Raising a lower bound one three-body moment at a time: H₆⁻ on a triangular lattice with spacing 1.20 Å

H₆⁻, on the sites (0,2), (1,1), (1,2), (2,1), (2,2), (3,0) of a triangular lattice (axes at 60°) with spacing 1.20 Å. We keep all 7 electrons, in 6 localized ROHF/cc-pVDZ orbitals of the doublet. Filled in the mean field: 1 = σ(H1–H2–H3), 2 = σ(H3–H5), 3 = σ(H4–H6). Half filled: 4 = s(H1) − s(H2) + s(H6). Empty: 5 = σ*(H3–H5), 6 = σ*(H2–H4–H6).

Let a_p and b_p remove an up and a down electron from orbital p, and E_pq = a_p†a_q + b_p†b_q. Then H = Σ h_pq E_pq + ½ Σ (pq|rs) (E_pq E_rs − δ_qr E_ps) is defined by these rounded integrals, with h_pq = h_qp and (pq|rs) = (qp|rs) = (rs|pq). Any others are set to zero. That can drop small repulsion integrals, apart from their mean field, which we add to h. With that and the rounding, this H is only a model of the active space. Energies are in millihartree.
h11 = −2352, h22 = −2212, h33 = −2027, h44 = −1746, h55 = −1825, h66 = −1745, h12 = −214, h13 = −91, h14 = 158, h15 = −116, h16 = −29, h23 = −123, h24 = 6, h25 = −125, h26 = 122, h34 = 154, h35 = 82, h36 = 193, h45 = −16, h46 = −33, h56 = 37
(11|11) = 529, (11|22) = 312, (11|33) = 263, (11|44) = 379, (11|55) = 425, (11|66) = 370, (22|22) = 523, (22|33) = 291, (22|44) = 264, (22|55) = 462, (22|66) = 388, (33|33) = 478, (33|44) = 307, (33|55) = 277, (33|66) = 421, (44|44) = 338, (44|55) = 313, (44|66) = 346, (55|55) = 549, (55|66) = 365, (66|66) = 531
(12|12) = 24, (13|13) = 18, (14|14) = 85, (15|15) = 75, (16|16) = 40, (25|25) = 109, (26|26) = 56, (34|34) = 69, (35|35) = 15, (36|36) = 80, (45|45) = 23, (46|46) = 68, (56|56) = 28
(11|16) = 29, (11|25) = 89, (11|26) = −22, (11|34) = −82, (11|35) = −23, (11|36) = −18, (11|45) = −15, (11|46) = −80, (22|12) = 44, (22|14) = −25, (22|15) = 68, (22|25) = −51, (22|26) = 38, (22|34) = −28, (22|35) = −26, (22|36) = −69, (22|46) = 28, (22|56) = −33, (33|12) = 17, (33|13) = 29, (33|14) = −51, (33|23) = 24, (33|26) = −56, (33|34) = 58, (33|35) = 16, (33|36) = −16, (33|45) = 34, (33|46) = 69, (33|56) = 25, (44|15) = −20, (44|25) = 38, (44|26) = −28, (44|34) = −29, (44|46) = −30, (55|12) = 51, (55|15) = 90, (55|25) = 53, (55|26) = 28, (55|34) = −48, (55|35) = −37, (55|36) = −42, (66|12) = 23, (66|13) = 39, (66|14) = −70, (66|23) = 41, (66|24) = −16, (66|26) = −69, (66|34) = −26, (66|35) = −15, (66|36) = −91, (66|45) = 21, (66|46) = 34
(12|15) = 39, (12|25) = 15, (12|36) = −18, (12|46) = 19, (13|14) = −35, (13|26) = −17, (14|16) = −38, (14|26) = 27, (14|36) = 15, (14|45) = −32, (14|56) = 21, (15|25) = 18, (15|35) = −16, (15|36) = −17, (15|46) = 29, (16|36) = 17, (16|45) = 17, (16|46) = −26, (16|56) = −16, (23|26) = −18, (23|36) = −23, (25|26) = −25, (25|34) = −24, (25|46) = −31, (25|56) = 32, (26|36) = 22, (26|56) = −18, (34|35) = 22, (34|36) = 38, (34|46) = 42, (35|36) = 21, (36|46) = −17

E₀ is the lowest energy of this finite-basis H for N↑ = 4 up and N↓ = 3 down electrons. Write u_p = a_p†a_p and d_p = b_p†b_p for the occupations. ⟨H⟩ is linear in the moments, the expectation values of normal-ordered products, which make up the reduced density matrices (RDMs). As H is real, we can take the state to be real, so that a product and its adjoint have the same moment. Minimizing ⟨H⟩ over all values of the moments that meet a chosen set of necessary conditions is a semidefinite program, and gives a lower bound (the variational 2-RDM method, or bootstrap).

The N-representability conditions that we impose are:
- Sum rules: ⟨(N↑ − 4)X⟩ = ⟨(N↓ − 3)X⟩ = 0, where X is 1, a_p†a_q or b_p†b_q.
- Products of occupations have the moments of some probability distribution over determinants. Any other moment has the box bounds ±0.5.
- The square O†O has ⟨O†O⟩ ≥ 0 for every real combination O of the operators in a chosen basis, so that their moment matrix ⟨A†B⟩ is positive semidefinite. It has a block for each way of changing N↑ and N↓: a†a (with b†b and 1), a†b, b†a, aa, ba, bb, a†a†, a†b†, b†b†, a, b, a† and b†. Complete blocks give the P (pair), Q (hole pair) and G (particle–hole) conditions.

This H is small enough to diagonalize, so we do that first. To make a trial state, we take the main kets of the exact lowest state, and optimize and round their amplitudes. This trial state, which we don't normalize, gives an upper bound. In its kets, pq creates the singlet pair a_p†b_q† + a_q†b_p†, pp creates a_p†b_p†, and a lone p creates a_p†.
ψ = 100|11 22 33 4⟩ − 9|11 33 55 4⟩ + 6|11 22 46 3⟩ − 6|11 22 66 4⟩ − 5|22 33 55 4⟩ + 4|11 22 44 3⟩ + 4|11 22 44 6⟩ + 3|11 22 44 5⟩ + 3|11 25 33 6⟩ + 3|11 33 56 4⟩ − 3|11 33 66 4⟩ − 3|22 33 44 6⟩ − 3|22 33 45 1⟩ + 2|11 22 36 4⟩ − 2|11 22 56 4⟩ − 2|11 22 66 3⟩ − 2|11 25 44 3⟩ + 2|14 22 33 5⟩ + 2|22 33 44 1⟩ + 2|22 33 56 1⟩ − 2|22 33 66 1⟩ − 2|22 33 66 4⟩ + 2|26 33 44 1⟩ − |11 22 35 4⟩ − |11 22 55 4⟩ − |11 23 55 4⟩ + |11 23 66 4⟩ − |11 24 33 5⟩ − |11 33 44 2⟩ − |11 46 55 3⟩ + |11 55 66 4⟩ + |12 33 55 4⟩ − |13 22 55 4⟩ + |13 22 66 4⟩ − |15 22 33 6⟩ + |15 22 36 4⟩ + |22 33 55 6⟩ + |22 36 44 1⟩
Its energy is U ≈ −8314.128, and its correlation energy, counted from its first ket, is 42. The orbitals hold 1.98, 1.97, 1.98, 1.00, 0.03 and 0.03 electrons, each rounded separately. By the gap we mean U minus the lower bound, and by a gain or loss a rise or fall of the lower bound.

Let T be a product that moves one or two electrons, and let Π project on a pattern of occupations of some spin orbitals that T leaves alone, its spectators. The Cauchy–Schwarz inequality gives |⟨ΠT⟩| ≤ √(⟨ΠT†T⟩⟨ΠTT†⟩), which is the condition from a 2×2 moment matrix. For T = a1†a2, say, T†T = u2(1 − u1) and TT† = u1(1 − u2). So the right side has the probabilities of the determinants that ΠT acts on and leads to, and our distribution gives both. With one spectator for a T that moves two electrons, or two for a T that moves one, the left sides for all the patterns share a single new three-body moment z: the average of T times the spectators' occupations. Each confines z to an interval, and if the intervals don't meet, the minimizer is ruled out.

We start with these operators in the basis:
Complete blocks: aa, ba, bb, a†a†, a†b†, b†b†
The bound is then −8397.2.

At each step we add one three-body moment with its inequalities. A candidate's conflict is the highest lower end of its intervals minus the lowest upper end, which is never positive in a true state. We work it out for every new moment whose patterns can all occur. Where it is positive, we shortlist the moments with the largest conflicts, the best by a cheap score that uses ψ, and a few at random. We try each candidate by solving again, and keep the best. Those that we show or work through are picked afterwards: the winner, and a random sample of the others. Choices are made before rounding, and ties or very near ties are broken arbitrarily. Gains, losses and computed bounds follow from the rounded gaps, so a very small gain or loss shows as zero. Moments, matrix entries, weights and other diagnostics are each rounded from unrounded values, so they can disagree in the last digits, or show as zero when small. Numbers are computed in floating point unless they are called proved. Proved bounds are rounded outwards, and the windows between them come from the printed numbers. By the minimizer we mean the optimal moments, taken near their analytic centre if they aren't unique.

Step 1. The gap is 83.1. We try 15 candidates, and show 7.
The off-diagonal moments that lower the minimizer's energy most, relative to ψ, are ⟨b3†b4⟩ = −0.11 (−0.04 in ψ; coefficient 308 in ⟨H⟩, counting every term with this moment), ⟨a2†b2†b5a5⟩ = −0.18 (−0.09 in ψ; coefficient 218 in ⟨H⟩), ⟨a3†a6⟩ = −0.005 (0.024 in ψ; coefficient 386 in ⟨H⟩) and ⟨d1a4†a6⟩ = 0.07 (0.00 in ψ; coefficient −160 in ⟨H⟩).
The minimizer's likeliest determinants have these probabilities (and in ψ): u1u2u3u4d1d2d3 0.84 (0.96), u1u2u3u4d1d2d4 0.022 (0.0015), u1u3u5u6d4d5d6 0.019 (0.0000), u1u2u3u4d1d3d4 0.019 (0.0001), u2u4u5u6d4d5d6 0.013 (0.0000), u1u2u3u4d2d3d4 0.010 (0.0004), u1u3u5u6d3d4d5 0.010 (0.0000).
(a) Take T = b1†b2†b6b4 and z = ⟨u5T⟩. The minimizer has ⟨T⟩ = −0.139 (−0.02 in ψ; coefficient 54 in ⟨H⟩).
For u5 = 1, |z| ≤ √(0.032 × 0) = 0.000.
For u5 = 0, |⟨T⟩ − z| ≤ √(0 × 0.84) = 0.000, so −0.139 ≤ z ≤ −0.139.
The conflict is 0.139, and adding z gains 1.5.
(b) Take T = b2†b3†b5b4 and z = ⟨u6T⟩. The minimizer has ⟨T⟩ = −0.171 (−0.02 in ψ; coefficient 48 in ⟨H⟩).
For u6 = 1, |z| ≤ √(0.034 × 0) = 0.000.
For u6 = 0, |⟨T⟩ − z| ≤ √(0 × 0.84) = 0.000, so −0.171 ≤ z ≤ −0.171.
The conflict is 0.171, and adding z gains 3.4.
Other candidates:
T | spectators | conflict | gain
a2†a4†a6a5 | d5 | 0.14 | 3.3
a2†b2†b5a5 | u4 | 0.11 | 1.9
a2†b2†b5a5 | u6 | 0.15 | 2.6
a4†b2†b5a6 | u5 | 0.17 | 3.0
a1†b4†b5a2 | u3 | 0.0010 | 0.0
We keep T = b2†b3†b5b4 with spectator u6.

Step 2. The gap is 79.7. We try 15 candidates, and show 11.
(a) Take T = a2†b2†b5a5 and z = ⟨u6T⟩. The minimizer has ⟨T⟩ = −0.177 (−0.09 in ψ; coefficient 218 in ⟨H⟩).
For u6 = 1, |z| ≤ √(0.034 × 0.0245) = 0.029.
For u6 = 0, |⟨T⟩ − z| ≤ √(0.00764 × 0.85) = 0.081, so −0.258 ≤ z ≤ −0.096.
The conflict is 0.067, and adding z gains 1.0.
(b) Take T = a4†b2†b5a6 and z = ⟨u5T⟩. The minimizer has ⟨T⟩ = 0.160 (0.03 in ψ; coefficient −62 in ⟨H⟩).
For u5 = 1, |z| ≤ √(0.031 × 0) = 0.000.
For u5 = 0, |⟨T⟩ − z| ≤ √(0 × 0.85) = 0.000, so 0.160 ≤ z ≤ 0.160.
The conflict is 0.160, and adding z gains 2.5.
Other candidates:
T | spectators | conflict | gain
a1†a5†a6a2 | d1 | 0.00088 | 0.0
a1†b1†b5a5 | u6 | 0.10 | 0.7
a2†b1†b4a6 | u5 | 0.12 | 1.2
a2†b1†b4a6 | d2 | 0.12 | 0.6
a2†b1†b4a6 | d5 | 0.12 | 0.6
b1†b2†b6b4 | u5 | 0.13 | 1.2
b1†b2†b6b4 | d3 | 0.13 | 1.0
b1†b2†b6b4 | d5 | 0.13 | 1.0
a2†b6†b3a5 | u4 | 0.0077 | 0.0
We keep T = a4†b2†b5a6 with spectator u5.

Step 3. The gap is 77.2. We try 16 candidates, and show 9.
Off the diagonal, the energy is lowered most by ⟨b3†b4⟩ = −0.10 (−0.04 in ψ; coefficient 308 in ⟨H⟩), ⟨a2†b2†b5a5⟩ = −0.17 (−0.09 in ψ; coefficient 218 in ⟨H⟩), ⟨d1a4†a6⟩ = 0.07 (0.00 in ψ; coefficient −160 in ⟨H⟩) and ⟨a3†b3†b6a6⟩ = −0.12 (−0.06 in ψ; coefficient 160 in ⟨H⟩).
(a) Take T = a2†b1†b4a6 and z = ⟨u5T⟩. The minimizer has ⟨T⟩ = −0.111 (−0.02 in ψ; coefficient 54 in ⟨H⟩).
For u5 = 1, |z| ≤ √(0.015 × 0) = 0.000.
For u5 = 0, |⟨T⟩ − z| ≤ √(0 × 0.82) = 0.000, so −0.111 ≤ z ≤ −0.111.
The conflict is 0.111, and adding z gains 1.4.
(b) Take T = b1†b2†b6b4 and z = ⟨u5T⟩. The minimizer has ⟨T⟩ = −0.136 (−0.02 in ψ; coefficient 54 in ⟨H⟩).
For u5 = 1, |z| ≤ √(0.028 × 0) = 0.000.
For u5 = 0, |⟨T⟩ − z| ≤ √(0 × 0.82) = 0.000, so −0.136 ≤ z ≤ −0.136.
The conflict is 0.136, and adding z gains 0.8.
Other candidates:
T | spectators | conflict | gain
b1†b4 | u5, u6 | 0.063 | 0.3
b1†b5 | u6, d3 | 0.062 | 0.1
b1†b5 | u6, d6 | 0.060 | 0.1
a1†b1†b5a5 | u6 | 0.10 | 0.5
b2†b4 | u3, u5 | 0.0056 | 0.0
a2†b2†b5a5 | d1 | 0.081 | 1.1
b2†b3†b5b4 | u5 | 0.12 | 0.5
We keep T = a2†b1†b4a6 with spectator u5.

Step 4. The gap is 75.8. We try 17 candidates, and show 8.
The minimizer's likeliest determinants have these probabilities (and in ψ): u1u2u3u4d1d2d3 0.81 (0.96), u1u2u3u4d1d2d4 0.023 (0.0015), u1u2u3u4d1d3d4 0.018 (0.0001), u1u2u3u6d1d2d4 0.014 (0.0035), u1u2u3u5d1d3d4 0.013 (0.0001), u1u2u3u6d3d4d5 0.011 (0.0000), u1u3u5u6d4d5d6 0.010 (0.0000).
(a) Take T = b1†b2†b6b4 and z = ⟨u5T⟩. The minimizer has ⟨T⟩ = −0.133 (−0.02 in ψ; coefficient 54 in ⟨H⟩).
For u5 = 1, |z| ≤ √(0.029 × 0.0022) = 0.008.
For u5 = 0, |⟨T⟩ − z| ≤ √(0 × 0.82) = 0.000, so −0.133 ≤ z ≤ −0.133.
The conflict is 0.125, and adding z gains 0.6.
(b) Take T = b1†b2†b6b4 and z = ⟨d3T⟩. The minimizer has ⟨T⟩ = −0.133 (−0.02 in ψ; coefficient 54 in ⟨H⟩).
For d3 = 1, |z| ≤ √(0 × 0.82) = 0.000.
For d3 = 0, |⟨T⟩ − z| ≤ √(0.029 × 0) = 0.000, so −0.133 ≤ z ≤ −0.133.
The conflict is 0.133, and adding z gains 1.0.
Other candidates:
T | spectators | conflict | gain
a2†a5 | d2, d3 | 0.060 | 0.2
b1†b4 | u5, u6 | 0.057 | 0.3
a2†b2†b5a5 | d1 | 0.070 | 1.0
a3†b3†b4a5 | d5 | 0.0034 | 0.0
a3†b3†b6a6 | d1 | 0.079 | 0.3
b1†b3†b6b5 | u5 | 0.11 | 0.5
We keep T = b1†b2†b6b4 with spectator d3.

Step 5. The gap is 74.8. We try 18 candidates, and show 9.
Off the diagonal, the energy is lowered most by ⟨b3†b4⟩ = −0.11 (−0.04 in ψ; coefficient 308 in ⟨H⟩), ⟨a2†b2†b5a5⟩ = −0.17 (−0.09 in ψ; coefficient 218 in ⟨H⟩), ⟨d1a4†a6⟩ = 0.07 (0.00 in ψ; coefficient −160 in ⟨H⟩) and ⟨a3†b3†b6a6⟩ = −0.12 (−0.06 in ψ; coefficient 160 in ⟨H⟩).
(a) Take T = a1†a3†a6a5 and z = ⟨d1T⟩. The minimizer has ⟨T⟩ = 0.105 (0.01 in ψ; coefficient −34 in ⟨H⟩).
For d1 = 1, |z| ≤ √(0 × 0.85) = 0.000.
For d1 = 0, |⟨T⟩ − z| ≤ √(0.016 × 0) = 0.000, so 0.105 ≤ z ≤ 0.105.
The conflict is 0.105, and adding z gains 0.4.
(b) Take T = b3†b4 and z = ⟨u5u6T⟩. The minimizer has ⟨T⟩ = −0.106 (−0.04 in ψ; coefficient 308 in ⟨H⟩), ⟨u5T⟩ = 0.037 (0.00 in ψ; coefficient −96 in ⟨H⟩) and ⟨u6T⟩ = −0.019 (−0.001 in ψ; coefficient −52 in ⟨H⟩).
For u5 = 1 and u6 = 1, |z| ≤ √(0.030 × 0.0014) = 0.006.
For u5 = 1 and u6 = 0, |⟨u5T⟩ − z| ≤ √(0.020 × 0.0034) = 0.008, so 0.029 ≤ z ≤ 0.045.
For u5 = 0 and u6 = 1, |⟨u6T⟩ − z| ≤ √(0.026 × 0) = 0.000, so −0.019 ≤ z ≤ −0.019.
For u5 = 0 and u6 = 0, |⟨T⟩ − ⟨u5T⟩ − ⟨u6T⟩ + z| ≤ √(0.0223 × 0.818) = 0.135, so −0.011 ≤ z ≤ 0.259.
The conflict is 0.048, and adding z gains 0.8.
Other candidates:
T | spectators | conflict | gain
b1†b5 | u5, u6 | 0.053 | 0.2
b1†b5 | u6, d3 | 0.063 | 0.1
b1†b5 | u6, d6 | 0.060 | 0.1
a1†b1†b5a5 | u6 | 0.094 | 0.4
b3†b4 | u5, d6 | 0.047 | 1.7
b3†b6 | u4, d1 | 0.043 | 0.0
b2†b3†b5b4 | u5 | 0.11 | 0.4
We keep T = b3†b4 with spectators u5 and d6.

Step 6. The gap is 73.1. We try 15 candidates, and show 6.
(a) Take T = a1†b1†b5a5 and z = ⟨u6T⟩. The minimizer has ⟨T⟩ = −0.111 (−0.05 in ψ; coefficient 150 in ⟨H⟩).
For u6 = 1, |z| ≤ √(0.0171 × 0.019) = 0.018.
For u6 = 0, |⟨T⟩ − z| ≤ √(0.00038 × 0.85) = 0.018, so −0.129 ≤ z ≤ −0.093.
The conflict is 0.075, and adding z gains 0.3.
(b) Take T = b1†b3†b6b5 and z = ⟨u5T⟩. The minimizer has ⟨T⟩ = 0.109 (0.01 in ψ; coefficient −34 in ⟨H⟩).
For u5 = 1, |z| ≤ √(0.026 × 0.0118) = 0.018.
For u5 = 0, |⟨T⟩ − z| ≤ √(0 × 0.84) = 0.000, so 0.109 ≤ z ≤ 0.109.
The conflict is 0.091, and adding z gains 0.2.
Other candidates:
T | spectators | conflict | gain
a2†a4†a6a5 | d2 | 0.078 | 0.8
a2†b2†b5a5 | d4 | 0.051 | 0.7
b3†b6 | u6, d1 | 0.036 | 0.0
a1†b3†b6a5 | u3 | 0.090 | 0.3
We keep T = a2†a4†a6a5 with spectator d2.

Step 7. The gap is 72.3. We try 16 candidates, and show 9.
Off the diagonal, the energy is lowered most by ⟨b3†b4⟩ = −0.11 (−0.04 in ψ; coefficient 308 in ⟨H⟩), ⟨a2†b2†b5a5⟩ = −0.15 (−0.09 in ψ; coefficient 218 in ⟨H⟩), ⟨d1a4†a6⟩ = 0.07 (0.00 in ψ; coefficient −160 in ⟨H⟩) and ⟨b1†b2⟩ = 0.023 (0.000 in ψ; coefficient −428 in ⟨H⟩).
The minimizer's likeliest determinants have these probabilities (and in ψ): u1u2u3u4d1d2d3 0.79 (0.96), u1u2u3u4d1d3d4 0.029 (0.0001), u1u2u3u4d1d2d4 0.022 (0.0015), u1u2u3u6d1d2d4 0.013 (0.0035), u2u4u5u6d4d5d6 0.0088 (0.0000), u1u3u4u5d1d4d5 0.0084 (0.0000), u1u2u3u5d1d3d4 0.0076 (0.0001).
(a) Take T = b2†b5 and z = ⟨d1d3T⟩. The minimizer has ⟨T⟩ = 0.010 (−0.002 in ψ; coefficient −250 in ⟨H⟩), ⟨d1T⟩ = −0.023 (−0.002 in ψ; coefficient 100 in ⟨H⟩) and ⟨d3T⟩ = 0.052 (0.00 in ψ; coefficient 0 in ⟨H⟩).
For d1 = 1 and d3 = 1, |z| ≤ √(0.00664 × 0.81) = 0.073.
For d1 = 1 and d3 = 0, |⟨d1T⟩ − z| ≤ √(0.0092 × 0.053) = 0.022, so −0.045 ≤ z ≤ −0.001.
For d1 = 0 and d3 = 1, |⟨d3T⟩ − z| ≤ √(0.0123 × 0.014) = 0.013, so 0.039 ≤ z ≤ 0.065.
For d1 = 0 and d3 = 0, |⟨T⟩ − ⟨d1T⟩ − ⟨d3T⟩ + z| ≤ √(0.025 × 0.0101) = 0.016, so 0.003 ≤ z ≤ 0.035.
The conflict is 0.040, and adding z gains 1.1.
(b) Take T = a3†b5†b4a5 and z = ⟨u1T⟩. The minimizer has ⟨T⟩ = −0.0087 (0.000 in ψ; coefficient 0 in ⟨H⟩).
For u1 = 1, |z| ≤ √(0.0102 × 0.00166) = 0.0041.
For u1 = 0, |⟨T⟩ − z| ≤ √(0.0028 × 0.00060) = 0.0013, so −0.0100 ≤ z ≤ −0.0074.
The conflict is 0.0033, and adding z gains 0.0.
Other candidates:
T | spectators | conflict | gain
a1†a2 | d1, d6 | 0.0032 | 0.0
b1†b5 | u5, d2 | 0.038 | 0.1
b1†b5 | u6, d6 | 0.040 | 0.0
a4†b2†b5a6 | d1 | 0.091 | 0.3
b3†b6 | u6, d1 | 0.036 | 0.1
a1†b3†b6a5 | u3 | 0.085 | 0.2
a1†b4†b2a6 | d3 | 0.0075 | 0.0
We keep T = b2†b5 with spectators d1 and d3.

Step 8. The gap is 71.2. We try 18 candidates, and show 9.
(a) Take T = a1†a3†a6a5 and z = ⟨d1T⟩. The minimizer has ⟨T⟩ = 0.104 (0.01 in ψ; coefficient −34 in ⟨H⟩).
For d1 = 1, |z| ≤ √(0 × 0.84) = 0.000.
For d1 = 0, |⟨T⟩ − z| ≤ √(0.016 × 0.0098) = 0.013, so 0.091 ≤ z ≤ 0.117.
The conflict is 0.091, and adding z gains 0.4.
(b) Take T = a1†b1†b5a5 and z = ⟨u6T⟩. The minimizer has ⟨T⟩ = −0.113 (−0.05 in ψ; coefficient 150 in ⟨H⟩).
For u6 = 1, |z| ≤ √(0.0202 × 0.022) = 0.021.
For u6 = 0, |⟨T⟩ − z| ≤ √(0 × 0.84) = 0.000, so −0.113 ≤ z ≤ −0.113.
The conflict is 0.092, and adding z gains 0.5.
Other candidates:
T | spectators | conflict | gain
a1†a5†a4a3 | d6 | 0.0013 | 0.0
b1†b5 | u5, u6 | 0.052 | 0.2
b1†b5 | u6, d2 | 0.045 | 0.2
b1†b5 | u6, d3 | 0.065 | 0.1
b3†b6 | d1, d4 | 0.044 | 1.3
b3†b6 | d2, d5 | 0.044 | 1.3
a1†b3†b6a5 | u3 | 0.085 | 0.3
We keep T = b3†b6 with spectators d1 and d4.

Step 9. The gap is 69.9. We try 16 candidates, and show 10.
Off the diagonal, the energy is lowered most by ⟨b3†b4⟩ = −0.11 (−0.04 in ψ; coefficient 308 in ⟨H⟩), ⟨a2†b2†b5a5⟩ = −0.15 (−0.09 in ψ; coefficient 218 in ⟨H⟩), ⟨d1a4†a6⟩ = 0.07 (0.00 in ψ; coefficient −160 in ⟨H⟩) and ⟨b1†b2⟩ = 0.023 (0.000 in ψ; coefficient −428 in ⟨H⟩).
(a) Take T = a2†a4†a6a5 and z = ⟨d3T⟩. The minimizer has ⟨T⟩ = 0.123 (0.03 in ψ; coefficient −62 in ⟨H⟩).
For d3 = 1, |z| ≤ √(0.00172 × 0.84) = 0.038.
For d3 = 0, |⟨T⟩ − z| ≤ √(0.0200 × 0.022) = 0.021, so 0.102 ≤ z ≤ 0.144.
The conflict is 0.064, and adding z gains 0.2.
(b) Take T = b1†b4 and z = ⟨u6d5T⟩. The minimizer has ⟨T⟩ = −0.048 (−0.019 in ψ; coefficient 316 in ⟨H⟩), ⟨u6T⟩ = 0.021 (0.000 in ψ; coefficient −140 in ⟨H⟩) and ⟨d5T⟩ = −0.018 (0.000 in ψ; coefficient 0 in ⟨H⟩).
For u6 = 1 and d5 = 1, |z| ≤ √(0.030 × 0.0032) = 0.010.
For u6 = 1 and d5 = 0, |⟨u6T⟩ − z| ≤ √(0.016 × 0.0025) = 0.006, so 0.015 ≤ z ≤ 0.027.
For u6 = 0 and d5 = 1, |⟨d5T⟩ − z| ≤ √(0.0036 × 0.0030) = 0.003, so −0.021 ≤ z ≤ −0.015.
For u6 = 0 and d5 = 0, |⟨T⟩ − ⟨u6T⟩ − ⟨d5T⟩ + z| ≤ √(0.0165 × 0.814) = 0.116, so −0.065 ≤ z ≤ 0.167.
The conflict is 0.030, and adding z gains 0.6.
Other candidates:
T | spectators | conflict | gain
b1†b5 | u5, u6 | 0.043 | 0.1
b1†b5 | u5, d2 | 0.040 | 0.0
a1†b1†b5a5 | u6 | 0.052 | 0.3
a3†b1†b5a6 | u1 | 0.068 | 0.1
a2†b2†b5a5 | d3 | 0.051 | 0.4
b3†b6 | u6, d1 | 0.035 | 0.0
b1†b3†b6b5 | u5 | 0.083 | 0.1
a1†b6†b5a6 | u3 | 0.0042 | 0.0
We keep T = b1†b4 with spectators u6 and d5.

With 9 three-body moments, the bound is −8383.4 and the gap is 69.3. We stop here, because our limited search finds no candidate that gains much, though a wider one might. This is what each of the earlier moments is now worth:
T | spectators | gain when added | loss if removed now
b2†b3†b5b4 | u6 | 3.4 | 2.6
a4†b2†b5a6 | u5 | 2.5 | 2.0
a2†b1†b4a6 | u5 | 1.4 | 0.9
b1†b2†b6b4 | d3 | 1.0 | 2.1
b3†b4 | u5, d6 | 1.7 | 1.3
a2†a4†a6a5 | d2 | 0.8 | 0.7
b2†b5 | d1, d3 | 1.1 | 1.8
b3†b6 | d1, d4 | 1.3 | 1.1
For comparison, complete P, Q and G conditions with our distribution over determinants but none of these inequalities would leave a gap of 12.70. Adding the T1 and T2 conditions as well, ⟨O†O + OO†⟩ ≥ 0 for every cubic O, would leave 2.132.

The sum-of-squares certificate for the conditions that we chose, rounded to rational numbers and verified in exact arithmetic, proves E₀ ≥ −8383.5.

With the trial state, we have proved −8383.5 ≤ E₀ ≤ −8314.1, a window of 69.4, or 1.7 times ψ's correlation energy. Our earlier diagonalization gave E₀ ≈ −8316.1, so the lower bound is off by 67.4 and the upper by 2.0.